A one-dimensional mixture of four Bose gases with contact repulsion

Spinless particles fill an infinite line, with ħ = 1, total density 1 and pair potentials λc δ(x − x′). We bound the ground-state energy per particle, E, at λ = 0.05, 0.2, 1 and 5.

Species | Density | Mass | c with A | c with B | c with C | c with D
A (boson) | 0.1 | 1 | 3 | 3 | 1 | 2
B (boson) | 0.6 | 4 | 3 | 5 | 1 | 1
C (boson) | 0.1 | 1 | 1 | 1 | 3 | 2
D (boson) | 0.2 | 4 | 2 | 1 | 2 | 2

Bounds on E and e(γ) are rounded outwards (lower ones down, upper ones up). Gaps come from the printed numbers.

A Lieb–Liniger gas of density n, inverse mass μ and coupling g has the energy density μn³e(γ)/2, with γ = g/(μn). Here e rises from γ at weak coupling to π²/3, and is enclosed from its integral equation, at the unrounded γ. The lowest state of any symmetry is bosonic, so this is a lower bound for any set of species that share μ and g. Split H into such pieces, where the μ's of those that hold a species add to at most its 1/mass, and the g's of those that hold a pair to at most its λc. The pieces' energies add to a lower bound.

λ | Piece | n | μ | g | γ | e(γ) ≥ | Energy
0.05 | ABCD | 1 | 0.074 | 0.05 | 0.676 | 0.4691 | 0.01736
0.05 | AB | 0.7 | 0.099 | 0.1 | 1.44 | 0.8388 | 0.01424
0.05 | CD | 0.3 | 0.176 | 0.05 | 0.947 | 0.6129 | 0.00146
0.05 | B | 0.6 | 0.077 | 0.1 | 2.16 | 1.106 | 0.00920
0.05 | C | 0.1 | 0.75 | 0.05 | 0.667 | 0.4640 | 0.00017
So E ≥ 0.0424. Unused coupling: AD 0.05.
0.2 | ABCD | 1 | 0.092 | 0.2 | 2.17 | 1.109 | 0.05101
0.2 | AB | 0.7 | 0.099 | 0.4 | 5.77 | 1.886 | 0.03202
0.2 | CD | 0.3 | 0.158 | 0.2 | 4.22 | 1.628 | 0.00347
0.2 | B | 0.6 | 0.059 | 0.4 | 11.3 | 2.394 | 0.01525
0.2 | C | 0.1 | 0.75 | 0.2 | 2.67 | 1.260 | 0.00047
So E ≥ 0.1022. Unused coupling: AD 0.2.
1 | ABCD | 1 | 0.19 | 1 | 5.26 | 1.811 | 0.1720
1 | AB | 0.7 | 0.06 | 1.8 | 42.9 | 3.003 | 0.0309
1 | CD | 0.3 | 0.06 | 0.93 | 51.7 | 3.049 | 0.0025
1 | A | 0.1 | 0.75 | 0.2 | 2.67 | 1.260 | 0.0005
1 | C | 0.1 | 0.75 | 1.07 | 14.3 | 2.542 | 0.0010
So E ≥ 0.206. Unused coupling: AB 0.2, AD 1, BB 2.2, CD 0.07, DD 0.07.
5 | ABCD | 1 | 0.25 | 5 | 20.0 | 2.724 | 0.3405
5 | A | 0.1 | 0.75 | 10 | 133 | 3.193 | 0.0012
5 | C | 0.1 | 0.75 | 10 | 133 | 3.193 | 0.0012
So E ≥ 0.342. Unused coupling: AB 10, AD 5, BB 20, CD 5, DD 5.

From above, a group of species shares one Lieb–Liniger wavefunction, with μ averaged over its particles and g over its pairs. Groups that overlap are independent, and add the mean field λc n n′ for each two of their species. Separate domains divide the line; n is then the density inside one, and its energy is weighted by its share.

λ | Group | Domain (share) | n | μ | g | γ | e(γ) ≤ | Energy
0.05 | A | 1 (0.11) | 10/11 | 1 | 0.15 | 0.165 | 0.1384 | 0.00572
0.05 | B | 2 (0.89) | 60/89 | 0.25 | 0.25 | 1.48 | 0.8555 | 0.02916
0.05 | CD | 2 (0.89) | 30/89 | 0.5 | 19/180 | 0.626 | 0.4411 | 0.00376
Mean field adds 0.01011, so E ≤ 0.0488.
0.2 | A | 1 (0.12) | 5/6 | 1 | 0.6 | 0.720 | 0.4939 | 0.01715
0.2 | B | 2 (0.88) | 15/22 | 0.25 | 1 | 5.87 | 1.901 | 0.06628
0.2 | CD | 2 (0.88) | 15/44 | 0.5 | 19/45 | 2.48 | 1.205 | 0.01050
Mean field adds 0.04091, so E ≤ 0.1349.
1 | A | 1 (0.21) | 10/21 | 1 | 3 | 6.30 | 1.959 | 0.0222
1 | C | 1 (0.21) | 10/21 | 1 | 3 | 6.30 | 1.959 | 0.0222
1 | BD | 2 (0.79) | 80/79 | 0.25 | 53/16 | 13.1 | 2.491 | 0.2554
Mean field adds 0.0476, so E ≤ 0.348.
5 | AC | 1 (0.26) | 10/13 | 1 | 10 | 13.0 | 2.486 | 0.1471
5 | BD | 2 (0.74) | 40/37 | 0.25 | 265/16 | 61.3 | 3.086 | 0.3607
So E ≤ 0.508.

Method | λ = 0.05 | λ = 0.2 | λ = 1 | λ = 5
E ≥, pieces of one species (0.03 s per λ) | 0.0269 | 0.0581 | 0.084 | 0.093
E ≥, pieces of up to two species (0.1 s) | 0.0399 | 0.0914 | 0.148 | 0.191
E ≥, pieces of up to three species (0.2 s) | 0.0414 | 0.0982 | 0.183 | 0.262
E ≥, pieces of up to four species (0.2 s) | 0.0424 | 0.1022 | 0.206 | 0.342
E ≤, all independent | 0.0495 | 0.1482 | 0.535 | 2.344
E ≤, one group | 0.0547 | 0.1659 | 0.411 | 0.590
E ≤, all apart | 0.0666 | 0.1806 | 0.385 | 0.523
E ≤, best grouping | 0.0488 | 0.1349 | 0.348 | 0.508
best gap/upper bound | 13% | 24% | 41% | 33%